Three lower bounds compared for a well between two plateaus

(a) A particle on the line has H = −d²/dx² + V with V = 36 tanh⁴x + 9 tanh²x + (1/4) tanh x (ħ²/2m = 1). E₀ is its lowest energy. Bound E₀ by a solvable potential, by a factorization and by Temple's inequality.
(b) As in (a), with V = 60 tanh⁴x + 9 tanh²x + (1/4) tanh x.

Bounds are rounded outwards (lower ones down, upper ones up), and energy variances are rounded up. Gaps, percentages and ratios of misses come from the rounded numbers as printed.

(a) Put t = tanh x ∈ (−1, 1), so that t′ = 1 − t² and V = 36t⁴ + 9t² + t/4, which tends to 179/4 on the left and 181/4 on the right.

The Rosen–Morse potential V₀ = 154t²/9 has levels eₙ = 154/9 − (11/3 − n)² while 11/3 − n > 0, and a continuum from 154/9. Since
  V − V₀ + 3/5 = 36t⁴ − 73t²/9 + t/4 + 3/5 = 36(t² − 1/8)² + (8/9)(t + 9/64)² + 51/2560 ≥ 0
min–max gives E₀ ≥ 11/3 − 3/5 = 46/15.

For real W(x), integrating ‖ψ′ + Wψ‖² by parts gives H = A†A + U, with A = d/dx + W and U = V + W′ − W². As A†A ≥ 0, E₀ ≥ inf U, and a number lies under U if the difference can be written with no negative term. With W = bt³ + at, U = −b²t⁶ + (−2ab − 3b + 36)t⁴ + (−a² − a + 3b + 9)t² + t/4 + a, and inf U is largest near a = 3.75 and b = 2.66. For W = 21t³/8 + 15t/4,
  W′ = −63t⁴/8 + 33t²/8 + 15/4 and W² = 441t⁶/64 + 315t⁴/16 + 225t²/16
  U = −441t⁶/64 + 135t⁴/16 − 15t²/16 + t/4 + 15/4
  U − 109/30 = (t + 1/3)²[(t − 1/3)²[(441/64)(t + 1)(1 − t) + 1/64] + 35/192] + (1/2)(t + 37/288)² + 89/30720 ≥ 0
so E₀ ≥ 109/30 > 3.633.

Let E₁ be the bottom of the rest of the spectrum. The Rosen–Morse potential V₀ = 30t² has levels eₙ = 30 − (5 − n)² while 5 − n > 0, and a continuum from 30. Since
  V − V₀ + 10/3 = 36t⁴ − 21t² + t/4 + 10/3 = 36(t² − 3/10)² + (3/5)(t + 5/24)² + 323/4800 ≥ 0
min–max gives E₁ ≥ 14 − 10/3 = 32/3. If E₁ ≥ ρ, then (H − E₀)(H − ρ) ≥ 0, so a state of mean energy η < ρ and variance σ² gives Temple's bounds η − σ²/(ρ − η) ≤ E₀ ≤ η.

For ψ = φ = (sech x)^(9/2), (H − 9/2)ψ = (36t⁴ − 63t²/4 + t/4)φ. Averaging over the normalized φ², (n + 9)⟨tⁿ⁺¹⟩ = n⟨tⁿ⁻¹⟩, so ⟨t⟩ = 0, ⟨t²⟩ = 1/10, ⟨t³⟩ = 0, ⟨t⁴⟩ = 1/40, ⟨t⁵⟩ = 0, ⟨t⁶⟩ = 1/112 and ⟨t⁸⟩ = 1/256. Then
  (ψ, (H − 9/2)ψ) = ⟨36t⁴ − 63t²/4 + t/4⟩ = 9/10 − 63/40 = −27/40
  ‖(H − 9/2)ψ‖² = ⟨1296t⁸ − 1134t⁶ + 18t⁵ + 3969t⁴/16 − 63t³/8 + t²/16⟩ = 81/16 − 81/8 + 3969/640 + 1/160 = 733/640
so η = 9/2 − 27/40 = 153/40 and σ² = 733/640 − (27/40)² = 2207/3200. Thus E₀ ≥ 153/40 − (2207/3200)/(32/3 − 153/40) = 48921/13136 > 3.724.

So 3.724 ≤ E₀ ≤ 3.825, a gap of 2.7% of the zero-point energy (3.81). Numerically (uncertified) E₀ ≈ 3.8037. On the same scale the lower bounds 3.066, 3.633 and 3.724 miss it by 19%, 4.5% and 2.1%, and the upper by 0.56%. Here Temple's inequality comes 0.1707/0.0797 ≈ 2.1 times closer than the factorization.

(b) Put t = tanh x ∈ (−1, 1), so that t′ = 1 − t² and V = 60t⁴ + 9t² + t/4, which tends to 275/4 on the left and 277/4 on the right.

The Rosen–Morse potential V₀ = 20t² has levels eₙ = 20 − (4 − n)² while 4 − n > 0, and a continuum from 20. Since
  V − V₀ + 5/8 = 60t⁴ − 11t² + t/4 + 5/8 = 60(t² − 1/10)² + (t + 1/8)² + 3/320 ≥ 0
min–max gives E₀ ≥ 4 − 5/8 = 27/8.

With W = bt³ + at, U = −b²t⁶ + (−2ab − 3b + 60)t⁴ + (−a² − a + 3b + 9)t² + t/4 + a, and inf U is largest near a = 4.25 and b = 3.79. For W = 19t³/5 + 21t/5,
  W′ = −57t⁴/5 + 36t²/5 + 21/5 and W² = 361t⁶/25 + 798t⁴/25 + 441t²/25
  U = −361t⁶/25 + 417t⁴/25 − 36t²/25 + t/4 + 21/5
  U − 41/10 = (t + 1/4)²[(t − 1/4)²[(361/25)(t + 1)(1 − t) + 87/200] + 609/1280] + (31t/2560 + 249/20480) ≥ 0
so E₀ ≥ 41/10 = 4.1.

The Rosen–Morse potential V₀ = 340t²/9 has levels eₙ = 340/9 − (17/3 − n)² while 17/3 − n > 0, and a continuum from 340/9. Since
  V − V₀ + 61/16 = 60t⁴ − 259t²/9 + t/4 + 61/16 = (t + 1/2)²[60(t − 1/2)² + 1/4] + 35t²/36 ≥ 0
min–max gives E₁ ≥ 16 − 61/16 = 195/16 > 12.

For ψ = φ = (sech x)^(11/2), (H − 11/2)ψ = (60t⁴ − 107t²/4 + t/4)φ. Averaging over the normalized φ², (n + 11)⟨tⁿ⁺¹⟩ = n⟨tⁿ⁻¹⟩, so ⟨t⟩ = 0, ⟨t²⟩ = 1/12, ⟨t³⟩ = 0, ⟨t⁴⟩ = 1/56, ⟨t⁵⟩ = 0, ⟨t⁶⟩ = 5/896 and ⟨t⁸⟩ = 5/2304. Then
  (ψ, (H − 11/2)ψ) = ⟨60t⁴ − 107t²/4 + t/4⟩ = 15/14 − 107/48 = −389/336
  ‖(H − 11/2)ψ‖² = ⟨3600t⁸ − 3210t⁶ + 30t⁵ + 11449t⁴/16 − 107t³/8 + t²/16⟩ = 125/16 − 8025/448 + 11449/896 + 1/192 = 7211/2688
so η = 11/2 − 389/336 = 1459/336 and σ² = 7211/2688 − (389/336)² < 1.35. Thus E₀ ≥ 1459/336 − 1.35/(12 − 1459/336) > 4.165.

So 4.165 ≤ E₀ ≤ 4.343, a gap of 4.1% of the zero-point energy (4.31). Numerically (uncertified) E₀ ≈ 4.3066. On the same scale the lower bounds 3.375, 4.100 and 4.165 miss it by 22%, 4.8% and 3.3%, and the upper by 0.84%. Here Temple's inequality comes 0.2066/0.1416 ≈ 1.5 times closer than the factorization.